Weighted clusters for the spin-1/2 Heisenberg model on a bond-depleted body-centred cubic lattice, J = (1, 1, 1)

Spins 1/2 sit on an infinite body-centred cubic lattice with 1/4 of its bonds removed. Its 3D cell has four sites (A, B1, B2, C), and C(0,0,1) is C shifted by (0,0,1) cells. Each cell's twelve bonds form three symmetry classes:
class 1, J₁ = 1: B1–C, B1–C(0,0,1), B2–C, B2–C(0,1,0) (making sheets)
class 2, J₂ = 1: A–B1(−1,0,0), A–B1(−1,1,0), A–B2(−1,0,0), A–B2(−1,0,1) (making sheets)
class 3, J₃ = 1: A–B1, A–B1(0,1,0), A–B2, A–B2(0,0,1) (making sheets)
H = Σ J Sᵢ·Sⱼ counts each bond once, with ħ = 1. Bound the ground-state energy per site, e.

Bounds are rounded outwards (lower ones down, upper ones up), and a tiny safety margin can shift even round values. Gaps and percentages come from the printed numbers.

Let c₁, c₂, c₃ be the means of ⟨S·S⟩ over each class. Then e = c₁ + c₂ + c₃. Adding angular momenta shows 2c₁ + 2c₂ + 2c₃ ≥ −2 on a six-arm star (B1, A, C, A(1,0,0), A(0,−1,0), C(0,0,1), A(1,−1,0)). Multiplying by 0.5 gives e ≥ −1.0000.

Any state bounds e from above. These repeat a unit along the given cell vectors, perhaps with commuting or disjoint gates on top, so that interval arithmetic can evaluate them on the infinite lattice.
optimized unit | repeated by | e ≤
four unentangled spins | (1,0,0) (0,1,0) (0,0,1) | −0.75 + 10⁻⁶
four spins with 12 commuting gates exp(−iθSᶻSᶻ), one a bond, in local axes | (1,0,0) (0,1,0) (0,0,1) | −0.8815
one 16-site cluster | (1,1,−1) (1,0,1) (1,−1,−1) | −0.8360
one 16-site cluster joined by four 4-site gates | (1,0,1) (1,0,−1) (0,2,0) | −0.8743

For Anderson's cluster bound, spread one cell's total couplings, 4 for c₁, 4 for c₂ and 4 for c₃, over the matching terms in a cluster, to make an operator W. Averaged over its symmetry copies, ⟨W⟩ = 4e in the ground state, so e ≥ λ/4 for its lowest eigenvalue λ. The weights can be tuned, and other terms added with weights that cancel over equivalent places, since neither changes that average. These are six of 50 clusters tried with tuned weights, each the best trade-off of bound and simplicity in its size range, except V, picked as a weaker contrast:
I, B1 with its six neighbours: B1, A, A(0,−1,0), A(1,0,0), A(1,−1,0), C, C(0,0,1)
II, B1 with its six neighbours and two further sites: B1, A, A(0,−1,0), A(1,0,0), A(1,−1,0), C, C(0,0,1), B1(0,0,1), B1(0,0,−1)
III, B1 with its six neighbours and four further sites: B1, A, A(0,−1,0), A(1,0,0), A(1,−1,0), C, C(0,0,1), B1(0,1,0), B1(0,−1,0), B1(0,0,1), B1(0,0,−1)
IV, B1 with its six neighbours and six further sites: B1, A, A(0,−1,0), B1(−1,0,0), A(1,0,0), A(1,−1,0), B1(1,0,0), C, C(0,0,1), B2, B2(0,−1,0), B2(0,0,1), B2(0,−1,1)
V, A with its eight neighbours and four further sites: A, B1(−1,0,0), B2(−1,0,0), B1(−1,1,0), B2(−1,0,1), B1, B2, B1(0,1,0), B2(0,0,1), C, C(0,1,0), C(0,0,1), C(0,1,1)
VI, B1 with its six neighbours and nine further sites: B1, A, A(0,−1,0), B1(−1,0,0), A(1,0,0), A(1,−1,0), C, C(0,0,1), B1(0,1,0), B1(0,−1,0), B1(−1,1,0), B1(−1,−1,0), B2, B2(0,−1,0), B2(0,0,1), B2(0,−1,1)

The table has certified lower bounds on e, with the number of free weights in brackets. The gap is from a row's best bound to the best trial state's energy, relative to that energy's magnitude, 0.8815.
cluster | sites | bonds by class | equal weights | tuned weights | added pair terms | added four-site terms | gap | seconds
I | 7 | 2+2+2 | −1.0001 | none free | −1.0001 (1) | none free | 13% | <0.1
II | 9 | 4+2+2 | −1.1580 | −1.0001 (1) | −1.0001 (2) | none free | 13% | 0.2
III | 11 | 4+4+4 | −1.2649 | −1.0001 (3) | −1.0001 (4) | −1.0001 (5) | 13% | 0.3
IV | 13 | 6+8+8 | −1.0887 | −0.9987 (5) | −0.9987 (8) | not run | 13% | 0.7
V | 13 | 8+4+4 | −1.0144 | none free | −1.0022 (2) | −1.0022 (4) | 14% | 0.5
VI | 16 | 6+12+8 | −1.0445 | −0.9871 (7) | −0.9766 (18) | not run | 11% | 22
On VI, tuned weights close 35% of the gap from −1.0445 and added pair terms 6.4%. The 11 sites of III beat the 13 of V by 0.0021.

Number the sites of I from 1 to 7. Equal weights put 2 for c₁ on 1–6, 1–7; 2 for c₂ on 1–4, 1–5; 2 for c₃ on 1–2, 1–3. For total Sᶻ = 1/2, 3/2, 5/2, 7/2, W's lowest levels are −4.0000, −4.0000, −4.0000, 3.0000. Interval Cholesky factorization proves W ≥ −4.0001, so e ≥ −1.0001.

The best lower bound is the table's entry for VI with added pair terms, whose certificate isn't printed. So −0.9766 ≤ e ≤ −0.8815, which is 0.1315 to 0.2266 below the unentangled state's −0.75. Quantum Monte Carlo on 1152 sites at temperature 1/40 gives an uncertified −0.8992 ± 0.0002, 81% of the way from the lower bound to the upper.
uncertified mean | optimum of cluster VI | best trial state | difference × coefficient in e
c₁ | −0.3517 | −0.3177 | 0.0340
c₂ | −0.3235 | −0.2819 | 0.0416
c₃ | −0.3014 | −0.2819 | 0.0195
The last column adds up to 0.0951, which is cluster VI's gap.

Retuning cluster IV, without added terms, at other values of J₂ gives these bounds, beside its uncertified means:
J₂ | e ≥ | c₁ | c₂ | c₃
0.25 | −0.7833 | −0.36 | −0.22 | −0.36
0.5 | −0.8453 | −0.36 | −0.27 | −0.35
0.75 | −0.9185 | −0.35 | −0.31 | −0.34
1.25 | −1.0834 | −0.33 | −0.35 | −0.32
1.5 | −1.1712 | −0.32 | −0.36 | −0.31
2 | −1.3531 | −0.32 | −0.37 | −0.30
Used as a trial state at another J₂, the original ground state has energy e + (c₂)(J₂ − 1), which can't be below that row's bound. Since e ≤ −0.8815, J₂ = 2 gives c₂ ≥ (−1.3531 + 0.8815)/1 ≥ −0.472 and J₂ = 0.25 gives c₂ ≤ (−0.7833 + 0.8815)/(−0.75) ≤ −0.130.